A moment bootstrap for the spinless t–V model on a two-dimensional net with four-rings, 8-rings and four sites per cell at n = 1/2

Spinless fermions move on an infinite two-dimensional lattice with sites A, B, C and D in each cell. Each cell's bonds, with the far end's cell offset in brackets, are of four types:
  α: A–B, A–B(0,1)
  β: B–C
  γ: B–D, B–D(0,1)
  δ: C–D(1,0)
Coordination numbers are 2 for A and C, 5 for B, and 3 for D.

  H = Σ_bonds [−t T_ij + V q_i q_j],

with T_ij = c†_i c_j + h.c. and q_i = n_i − ½. Here t = 1 and V = −1. There are n = 1/2 fermions per site, or 2 per cell, and e is the ground-state energy per site. Which families of operators raise the lower bound on e most?

Bounds on e are rounded outwards (lower ones down, upper ones up), and a tiny safety margin can shift even round values. Gaps and percentages come from the rounded bounds.

For any operators O_a, the matrix ⟨O_a† O_b⟩ is positive semidefinite. The expectation values (moments) of a ground state averaged over the symmetries of H, particle–hole included, obey this. So the least energy of all symmetric moments that do, and that have the given density, is a lower bound, which a sum of squares certifies. Sites are named by position, so B10 is site B of cell (1,0). The equations of motion
  [c(A00), H] = −[c(B00) + c(B01)] − [q(B00) + q(B01)] c(A00),
  [c(B01), H] = −[c(A00) + c(A01) + c(C01) + c(D01) + c(D02)] − [q(A00) + q(A01) + q(C01) + q(D01) + q(D02)] c(B01),
  [c(C00), H] = −[c(B00) + c(D10)] − [q(B00) + q(D10)] c(C00)
suggest which O to try.

Positive density matrices on single bonds, kept throughout, give e ≥ −1.1251. At that optimum the amplitudes g = ⟨c†_i c_j⟩ around site B have Σg² = 5 × 0.500² ≈ 1.250, above Pauli's limit ⟨n⟩(1 − ⟨n⟩) = 0.500 × 0.500 ≈ 0.250. Operators are taken from windows: those of radius 0 to 3, counted in bonds, around the sites A00 B00 hold 2, 7, 14 and 24 sites. Taking as O every c_i and c†_i in the largest window gives −0.7351. With windows of radius 0, 1, 2 and 3 this bound is −1.1251, −0.7796, −0.7486 and −0.7351.

Upper bounds come from trial states. Uncorrelated sites, filled at random, have energy 0. A Hartree–Fock state with about equal densities on equivalent sites gives e ≤ −0.6170. Separate strips holding 11/12 of the bonds, in matrix-product states of bond dimension 50, give e ≤ −0.5621. A gap is the distance from a lower bound to −0.6170, relative to the energy 0.6170 gained over the uncorrelated sites.

Each round now tries every remaining family and keeps the best. One-site operators fill the window of radius 3, and the others that of radius 2, which has 15 bonds. Here a pair i, j is a bond; a triple i, j, k is any three connected sites; l is two bonds from i. Adjoints are included. The 6-site ρ is the density matrix of the sites C01 A10 B10 C10 B11 D11. A ground state also has ⟨[H, O]⟩ = 0, which is tried for number-conserving O of low degree whose equation needs no new moments. Trials above a size limit were skipped. Each entry is the rise of the rounded lower bound, in percent of the distance 0.1181 from −0.7351 to the upper bound, and 0 stands for anything under 0.05.
family | new moments at first | round 1 | round 2 | round 3
{n_i, c†_i c_j} | 164 | 13.3 | 5.4 | not tried
c_i c_j | 50 | 0 | 0 | 0
q_i c_j | 197 | 53.6 | kept | kept
q_i q_j | 49 | 0 | 0 | 0
c†_i c_j c_k | 934 | 30.4 | 13.0 | kept
q_i q_j c_k | 1065 | 5.3 | 10.5 | not tried
c_i c_j c_k | 161 | 0 | 0 | 0
c†_i c_l | 260 | 0 | 0 | not tried
c_i c_l | 158 | 0 | 0 | not tried
q_i c_l | 535 | 0 | 11.3 | not tried
6-site ρ | 212 | 36.1 | 6.6 | not tried
⟨[H, O]⟩ = 0 | 0 | no equations | 0.8 | 0.5
Once q_i c_j is in, the gain from q_i c_l grows from 0% to 11.3%. Most of what 6-site ρ offered in round 1 is also supplied by q_i c_j.

In the ladder each row adds to those above it. The last columns are some uncertified means at one optimum. Sums and limits use their unrounded values.
added | moments | largest matrix | seconds for this solve alone | lower bound | gap | T_ij on α | q_i q_j on α | T_ij on β | T_ij on γ | q_i q_j on γ | Σg² | Pauli's limit
bonds only | 8 | 2 | <0.1 | −1.1251 | 82% | 1.000 | −0.250 | 1.000 | 1.000 | −0.250 | 1.250 | 0.250
c_i | 41 | 24 | <0.1 | −0.7351 | 19% | 0.507 | −0.003 | 0.406 | 0.327 | 0.087 | 0.223 | 0.250
q_i c_j | 238 | 54 | <0.1 | −0.6718 | 8.9% | 0.427 | 0.014 | 0.445 | 0.351 | 0.019 | 0.202 | 0.250
c†_i c_j c_k | 1538 | 144 | 2 | −0.6565 | 6.4% | 0.425 | 0.002 | 0.442 | 0.355 | 0.004 | 0.202 | 0.250
⟨[H, O]⟩ = 0 | 1538 | 144 | 1 | −0.6559 | 6.3% | 0.434 | −0.002 | 0.438 | 0.348 | 0.006 | 0.203 | 0.250

From the bound −0.6559 after round 3, leaving out q_i c_j costs 0.0433; c_i costs 0.0375; c†_i c_j c_k costs 0.0149; ⟨[H, O]⟩ = 0 costs 0.0006.

The gap 0.0389 of the best bound splits among the terms of H by the difference of their uncertified means:
term | coefficient per site | mean in the bound | in the best trial state | part of the gap
T_ij on α bonds | −0.5 | 0.4342 | 0.4750 | −0.020
q_i q_j on α bonds | −0.5 | −0.0019 | −0.0564 | 0.027
T_ij on β bonds | −0.25 | 0.4382 | 0.4315 | 0.002
q_i q_j on β bonds | −0.25 | −0.0096 | −0.0466 | 0.009
T_ij on γ bonds | −0.5 | 0.3483 | 0.3439 | 0.002
q_i q_j on γ bonds | −0.5 | 0.0056 | −0.0296 | 0.018
T_ij on δ bonds | −0.25 | 0.7561 | 0.7630 | −0.002
q_i q_j on δ bonds | −0.25 | −0.1336 | −0.1455 | 0.003

Result: −0.6559 ≤ e ≤ −0.6170, a gap of 6.3%.